Two electrons in a tilted box with a barrier, in one dimension

Two electrons (ħ = m = 1) move in the continuum between hard walls at x = ±5, in the potential v(x) = 0.05x + 2χ[−0.25, 0.25], where χ is 1 on its interval and 0 elsewhere. They have the softened Coulomb repulsion w(r) = 1/√(r² + 0.25). E is the lowest singlet, and E′ the lowest triplet.

Bounds, including those on w, one-electron levels and Onsager's cost, are rounded outwards (lower ones down, upper ones up). Tabulated gaps come from the printed numbers.

The lowest one-electron levels are:
orbital | free wavenumber | energy to first order in v | certified at least
1 | (1/10)π | 0.049 + 0.200 | 0.050
2 | (1/5)π | 0.197 + 0.002 | 0.282
3 | (3/10)π | 0.444 + 0.196 | 0.564
4 | (2/5)π | 0.790 + 0.006 | 0.843
Dropping w gives E ≥ 2 × 0.050 = 0.100, and w ≥ w(10) ≥ 0.099 raises that to 0.199.

Onsager: w is positive definite, so the two electrons with countercharges 0.6 and 0.4 at −2.75 and 2.25 have energy ≥ 0, self-terms included. In place of their repulsion, v gains 0.6w(|x + 2.75|) + 0.4w(|x − 2.25|), at a cost of ½(2 + 0.6² + 0.4²)w(0) + 0.24w(5) ≤ 2.568. The new levels give E ≥ 2 × 0.770 − 2.568 = −1.028, worse than dropping w.

A preliminary trial state gives E ≤ 0.57. Bazley's inequality w ≥ P[P(w + c)⁻¹P]⁻¹P − c holds for any projection P and shift c > 0. If P keeps the orbital products with energy under the cutoff 0.57 + c, all others stay at or above 0.57, and a finite matrix gives the bound. For the orbitals (1,1) alone, ⟨w⟩ ≈ 1.026 would become 1/0.9970 − 0.2 ≈ 0.803 at c = 0.2. The cutoff 0.77 keeps (1,1), (1,2), (1,3) and (2,2), where 1/(w + 0.2) ≈ [[0.997, −0.202, 0.021, −0.054], [−0.202, 2.222, 0.376, 0.254], [0.021, 0.376, 1.108, 0.077], [−0.054, 0.254, 0.077, 1.096]]. From unrounded entries and orbital energies, H becomes [[0.9276, 0.0988, −0.0555, 0.0315], [0.0988, 0.6315, −0.1639, −0.0991], [−0.0555, −0.1639, 1.3776, −0.0326], [0.0315, −0.0991, −0.0326, 1.3040]], which gives 0.560. The final trial state's main configurations in the first eight orbitals have these uncertified weights.
orbitals | energy | in that matrix's lowest state | in the final trial state
(1,2) | 0.050 + 0.282 = 0.332 | 0.8902 | 0.8836
(1,1) | 2 × 0.050 = 0.100 | 0.0572 | 0.0540
(1,3) | 0.050 + 0.564 = 0.614 | 0.0319 | 0.0307
(2,2) | 2 × 0.282 = 0.564 | 0.0206 | 0.0203
(2,3) | 0.282 + 0.564 = 0.846 | left out | 0.0079
(1,4) | 0.050 + 0.843 = 0.893 | left out | 0.0031
all others | – | 0.0001 | 0.0004

Rayleigh–Ritz gives upper bounds, and gaps are relative to w's effect, 0.462.
c | cutoff | states | lower | upper | gap | time
0.2 | 0.77 | 4 | 0.560 | 0.572 | 2.6% | 90 ms
1 | 1.57 | 10 | 0.56182 | 0.56203 | 0.045% | 70 ms
3 | 3.57 | 26 | 0.561884 | 0.561920 | 0.0078% | 80 ms
10 | 10.57 | 81 | 0.561891 | 0.561907 | 0.0035% | 0.098 s
So 0.561891 ≤ E ≤ 0.561907. Even without w, the enclosures of the orbital energies would leave a gap of 1.4×10⁻⁵. The trial state has ⟨w⟩ ≈ 0.222 and largest natural occupations 1.158, 0.839, 0.003, under 0.001.

The same method encloses the other state.
state | bound without w | main orbitals and weight | lower | upper | minus E
lowest triplet | 0.332 | (1,2), 97% | 0.563632 | 0.563646 | [0.001725, 0.001755]

Other repulsions give:
w | E | E′ − E
0.1/√(r² + 0.25) | [0.20148, 0.20151] | [0.15643, 0.15649]
0.25/√(r² + 0.25) | [0.33350, 0.33353] | [0.06048, 0.06054]
0.5/√(r² + 0.25) | [0.44294, 0.44297] | [0.00929, 0.00935]
1.5/√(r² + 0.25) | [0.66943, 0.66945] | [0.00054, 0.00058]